An electron in a tetragonal nanocrystal with 12 facets

In nm, the crystal is cut out by x ≤ 6 and x + y + 2z ≤ 10, with their images under all sign changes and the exchange of x and y. Bound the lowest eigenvalue λ of the continuum −∇² with hard walls, and the confinement energy 38.1λ/m meV for an effective mass of m = 0.04 electron masses.

Bounds are rounded outwards (lower ones down, upper ones up). Gaps, percentages and energies in meV come from the printed bounds.

facet | copies | corners | area | distance from (0, 0, 0) | copies×area/distance
x = 6 | 4 | (6, 0, −2), (6, 4, 0), (6, 0, 2), (6, −4, 0) | 16 | 6 | 32/3
x + y + 2z = 10 | 8 | (0, 0, 5), (6, 0, 2), (6, 4, 0), (4, 6, 0), (0, 6, 2) | 17√6 | 5√6/3 | 408/5

The volume is 128 + 1360/3 = 1744/3, and a ball of that volume has a lower level (Faber–Krahn), so λ ≥ 0.3681. A trial state that is constant on scaled copies of the surface gives λ ≤ π²Σ(area/distance)/(3×volume) ≈ π²×92.267/(3×581.33), at most 0.5222.

The section at height z or −z has the area S = 136 − 16z − 8z² for 0 ≤ z ≤ 2 and 200 − 80z + 8z² for 2 ≤ z ≤ 5. By Faber–Krahn in the plane it costs at least V = (2.4048255…)²π/S, so the lowest level of −f″ + Vf is a lower bound. With each slab's least V, integrate −f″ + Vf = 0.329f downwards from f(5) = 0:

down to z | largest S | V ≥ | −f′/f
4.75 | 0.5000 | 36.3 | 6.63
4.5 | 2.000 | 9.08 | 3.52
4.25 | 4.500 | 4.03 | 2.41
4 | 8.000 | 2.27 | 1.82
3.75 | 12.50 | 1.45 | 1.45
3.5 | 18.00 | 1.00 | 1.19
3.25 | 24.50 | 0.741 | 0.998
3 | 32.00 | 0.567 | 0.847
2.75 | 40.50 | 0.448 | 0.724
2.5 | 50.00 | 0.363 | 0.620
2.25 | 60.50 | 0.300 | 0.531
2 | 72.00 | 0.252 | 0.451
1.75 | 83.50 | 0.217 | 0.380
1.5 | 94.00 | 0.193 | 0.316
1.25 | 103.5 | 0.175 | 0.257
1 | 112.0 | 0.162 | 0.202
0.75 | 119.5 | 0.152 | 0.150
0.5 | 126.0 | 0.144 | 0.10
0.25 | 131.5 | 0.138 | 0.051
0 | 136.0 | 0.133 | 0.0014

With no node and f still growing at the middle, λ ≥ 0.329. Among states even under x → −x, y → −y and z → −z, Liu's Crouzeix–Raviart bound (8878 faces) puts the first two levels above 0.407 and 0.979. Given the second, Lehmann–Goerisch turns each Ritz upper bound into a lower one, here with polynomials on 44 tetrahedra:

degree | functions | lower | upper | gap/upper | time
2 | 72 | 0.4258 | 0.4356 | 2.2% | 10 ms
3 | 227 | 0.42985 | 0.43030 | 0.10% | 30 ms
4 | 520 | 0.430027 | 0.430109 | 0.019% | 50 ms
6 | 1696 | 0.430066 | 0.430078 | 0.0028% | 0.3 s

With 0.430066 ≤ λ ≤ 0.430078, the energy is 409.637 to 409.650 meV, of which Faber–Krahn proves 86% and the slices 76%. The lowest level that is odd under x → −x lies in [0.77556, 0.77579], by the same method, so it is 329.07 to 329.31 meV higher. The lowest level that is odd under z → −z lies in [1.05005, 1.05050], by the same method, so it is 590.52 to 590.97 meV higher.